A two-dimensional donor in a 135° sector: local-energy bounds

In effective atomic units, H = −½∇² − 1/r acts in the 2D continuum region r < 6, 0 < φ < 3π/4, with ψ = 0 at r = 6 and ψ = 0 on the flat part of the boundary. The wave function is regular at r = 0. Bound E, the lowest level with the angular factor sin(4φ/3), from both sides. Levels are counted within that sector.

Bounds, including intermediate ones, are rounded outwards (lower ones down, upper ones up). Gaps and shortfalls come from the printed numbers.

Removing the wall at r = 6 lowers every level, to the Coulomb level n = 4/3 + 1/2 = 11/6, so E ≥ −1²/(2·(11/6)²) ≥ −0.1488. A share 0.77 of the kinetic energy holds −1/r above its level n = 11/6, −(18/121)/0.77. The other 0.23 sees the empty cavity, whose lowest level exceeds 0.2538, so E ≥ 0.23·0.2538 − (18/121)/0.77 ≥ −0.1349. The tangent 1/r ≤ (247/288)/r² + 72/247 turns the empty cavity's Bessel order 4/3 into 1/4. That function's first positive zero exceeds 2.78, so E ≥ 2.78²/72 − 72/247 ≥ −0.1842.

The angular factor is an eigenfunction of the angular Laplacian with eigenvalue −16/9. Put r = 6x and write the radial function as r^(4/3) f(x). On 0 < x < 1,
  Hf = [−3x f″ − 11f′ − 36f]/(216x).
The boundary condition is f(1) = 0. If f > 0 inside, E lies between the extremes of the local energy e = Hf/f (Barta). For e to stay finite, f needs f′(0) = −(36/11)f(0) (the cusp) and f″(1) = −(11/3)f′(1).

For f = a₀ + a₁x + a₂x² + a₃x³ that means 36a₀ + 11a₁ = 0, a₀ + a₁ + a₂ + a₃ = 0 and 11a₁ + 28a₂ + 51a₃ = 0, so f = 253 − 828x + 879x² − 304x³ = (1 − x)(253 − 575x + 304x²). It has a zero between 0 and 3/4, since f(3/4) = −29/16, and gives no bound.

Degree 4 allows:
  f = (1 − x)(66 − 150x + 131x² − 41x³) = 66 − 216x + 281x² − 172x³ + 41x⁴,
  f′ = −216 + 562x − 516x² + 164x³,
  f″ = 562 − 1032x + 492x²,
  216x·Hf = −92x − 1344x² + 2912x³ − 1476x⁴,
  e = (−23 − 359x + 369x²)/(3564 − 8100x + 7074x² − 2214x³).
Expand both polynomials in x^j(1 − x)^(3 − j):
j | numerator | denominator | ratio
0 | −23 | 3564 | −0.006
1 | −428 | 2592 | −0.165
2 | −418 | 1566 | −0.267
3 | −13 | 324 | −0.040
The denominators are positive, so f has no other zero and e is a weighted mean of the ratios. Rows 2 and 0 prove −0.267 ≤ E ≤ −0.006. Subdivision sharpens that to −0.159 ≤ E ≤ −0.006, with e least near x = 0.75.

Degree 8 does better:
  f = (1 − x)(341 − 775x + 921x² − 742x³ + 444x⁴ − 196x⁵ + 57x⁶ − 8x⁷) = 341 − 1116x + 1696x² − 1663x³ + 1186x⁴ − 640x⁵ + 253x⁶ − 65x⁷ + 8x⁸,
  f′ = −1116 + 3392x − 4989x² + 4744x³ − 3200x⁴ + 1518x⁵ − 455x⁶ + 64x⁷,
  f″ = 3392 − 9978x + 14232x² − 12800x³ + 7590x⁴ − 2730x⁵ + 448x⁶,
  216x·Hf = −7312x + 23757x² − 35012x³ + 30904x⁴ − 16428x⁵ + 4087x⁶ + 292x⁷ − 288x⁸,
  e = (−7312 + 16445x − 18567x² + 12337x³ − 4091x⁴ − 4x⁵ + 288x⁶)/(73656 − 167400x + 198936x² − 160272x³ + 95904x⁴ − 42336x⁵ + 12312x⁶ − 1728x⁷).
Expand both polynomials in x^j(1 − x)^(7 − j):
j | numerator | denominator | ratio
0 | −7312 | 73656 | −0.099272
1 | −34739 | 348192 | −0.099770
2 | −73449 | 741312 | −0.099080
3 | −89743 | 901368 | −0.099563
4 | −67433 | 674136 | −0.100029
5 | −30802 | 308880 | −0.099722
6 | −7994 | 80136 | −0.099755
7 | −904 | 9072 | −0.099647
Rows 4 and 2, rounded outwards, prove −0.100029 ≤ E ≤ −0.099079. Subdivision sharpens that to −0.099761 ≤ E ≤ −0.099272, with e least near x = 0.76.

The next level in the sector is Δ ≈ 0.456 higher. Polynomials fitted to flatten e about a numerical solution's energy, checked exactly, give:
degree | lower | upper | gap/Δ | seconds
5 | −0.113 | −0.083 | 0.066 | 0.007
7 | −0.09980 | −0.09937 | 9.4e-4 | 0.01
9 | −0.0995881 | −0.0995847 | 7.5e-6 | 0.01
11 | −0.099586446 | −0.099586428 | 3.9e-8 | 0.02

At E ≈ −0.09959 the eigenfunction's series begins 1 − 3.27x + 4.98x² − 4.89x³ + 3.54x⁴ − 2.02x⁵, and f/341 begins 1 − 3.27x + 4.97x² − 4.88x³ + 3.48x⁴ − 1.88x⁵. The printed f of degree 8 has ⟨r⟩ ≈ 2.922, against 2.923 for the eigenfunction (both uncertified). Its bounds are 0.0011 Δ apart, while its mean energy is only 5.3e-8 Δ above E (from unrounded values). The comparison bounds fall short of the best upper bound by 0.11 Δ (free atom), 0.077 Δ (shared kinetic energy) and 0.19 Δ (inverse-square tangent).

Local-energy bounds on the same level as the outer wall moves:
outer wall's r | lower | upper
4.2 | 0.03214 | 0.03215
5.4 | −0.07404 | −0.07403
6 | −0.09959 | −0.09958
7.8 | −0.13430 | −0.13429
The level crosses zero between r = 4.2 and 5.4.